Two-mode Dicke model of 5 + 4 qubits with a diamagnetic term

Qubits with Pauli matrices X, Y, Z form groups of N = 5 and 4, and Σₛ sums over group s. They couple to two untruncated modes through q = a + a†, q′ = b + b† and yₛ = ΣₛXᵢ/√Nₛ. In units of a's quantum,
H = a†a + 4b†b + 0.25Σ₁Zᵢ + 2Σ₂Zᵢ + 0.1q² + 0.3qy₁ + 0.5qy₂ + 0.25q′y₂.
Enclose the ground energy E over all spin sectors, and ⟨q²⟩.

Bounds and percentage ranges are rounded outwards (lower ends down, upper ends up), and product states' energies are rounded up. Gaps and percentage errors come from the printed numbers.

With |A|² = A†A, a†a = |a − a†|²/4 + q²/4 − 1/2, so the commuting coordinates x = (q, q′, y₁, y₂) have the potential xᵀKx/4, with K = [1.4, 0, 0.6, 1; 0, 4, 0, 0.5; 0.6, 0, 0, 0; 1, 0.5, 0, 0]. The qubits' splittings are Δ = 0.5, 4. If each group were an oscillator (Holstein–Primakoff), the squared frequencies would be the eigenvalues of diag(1, 4, 0.5, 4)(K + diag(0, 0, 0.5, 4)), so z⁴ − 33.65z³ + 300.97z² − 356.24z + 26.84 = 0 and z ≈ 0.0808, 1.30, 14.2, 18.1. The unrounded roots estimate E as (Σ√z − 9.5)/2 − 9.25 ≈ −9.2794. A product state with ⟨X⟩ = 0, 0, and each mode in its best Gaussian state, gives E ≤ −9.1583. Ritz's method on 14880 permutation-symmetric states about it gives E ≤ −9.2733, a gain of C ≈ 0.115.

From below, subtract |A|²/4 for one operator A on each mode and each qubit, as if the ground state were a Gaussian in x.
For a: A = (a − a†) + 1.078q − 0.01q′ + 0.411y₁ + 0.2y₂. Its commutator leaves (1.078 − 1)/2 = 0.039.
For b: A = 2(b − b†) − 0.02q + 1.995q′ + 0.004y₁ + 0.126y₂. Its commutator leaves (3.99 − 4)/2 = −0.005.
For a qubit of group 1: A = −icY + 0.743(X − y₁/√5) + (0.279q + 0.001q′ + 0.615y₁ − 0.013y₂)/√5. Its own X has the weight 0.743 + (0.615 − 0.743)/5 = 0.7174, so c = 0.5/0.7174 ≈ 0.69696 makes the commutator supply 0.25Z. In the sum over the group, Σ(X − y/√N)² = N − y² and its cross terms cancel, so the group costs 5(c² + 0.743²)/4 ≤ 1.2973.
For a qubit of group 2: A = −icY + 2.011(X − y₂/√4) + (0.396q + 0.125q′ − 0.038y₁ + 1.996y₂)/√4. Its own X has the weight 2.011 + (1.996 − 2.011)/4 = 2.00725, so c = 4/2.00725 ≈ 1.99278, and the cost is 4(c² + 2.011²)/4 ≤ 8.0153.
Let W's rows be the linear forms in x that end each A. What is left of K is
K + diag(0, 0, 0.743², 2.011²) − WᵀW = [0.002859, 0.000901, 0.000485, 0.000131; 0.000901, 0.004249, 0.000265, 0.001143; 0.000485, 0.000265, 0.003443, 0.001139; 0.000131, 0.001143, 0.001139, 0.00406].
That is positive semidefinite, with the nonzero pivots 0.0029, 0.0040, 0.0034, 0.0034, so E ≥ 0.039 − 0.005 − 1.2973 − 8.0153 = −9.2786.

With more digits, and with parts of W left out:
restriction | lower bound | gap/C | time
no x in the modes' A (adiabatic) | −11.751 | 22 | 10 ms
W diagonal | −10.453 | 10 | 10 ms
no q or q′ in the qubits' A | −9.449 | 1.5 | 10 ms
no y in the modes' A | −9.416 | 1.2 | 10 ms
no restriction | −9.2745 | 0.010 | 10 ms
The oscillator estimate is too low by 4.2% to 5.4% of C.

Re-optimized squares give H + 0.05q² ≥ −9.2198 and H − 0.05q² ≥ −9.3389. Subtracting E ≤ −9.2733 and dividing shows 1.07 ≤ ⟨q²⟩ ≤ 1.312 in the ground state, where a's vacuum has 1.

With one thing changed, and C taken afresh in each row:
change | product state's ⟨X⟩ | its energy | oscillator estimate | E | gap/C
mode–qubit couplings × 0.25 | 0, 0 | −9.1583920 | −9.1643183 | [−9.1643131, −9.1643113] | 3.0e-4
× 0.5 | 0, 0 | −9.158392 | −9.182964 | [−9.182858, −9.182832] | 0.0011
× 0.75 | 0, 0 | −9.15839 | −9.21771 | [−9.21694, −9.21674] | 0.0034
× 1.5 | 0.848, 0.36 | −9.439 | unstable | [−9.679, −9.615] | 0.36
× 2 | 0.973, 0.714 | −11.262 | unstable | [−11.480, −11.351] | 1.4
each N × 4 | 0, 0 | −36.90839 | −37.02940 | [−37.02800, −37.02753] | 0.0039
each N × 20 | 0, 0 | −184.90839 | −185.02940 | [−185.02912, −185.02899] | 0.0011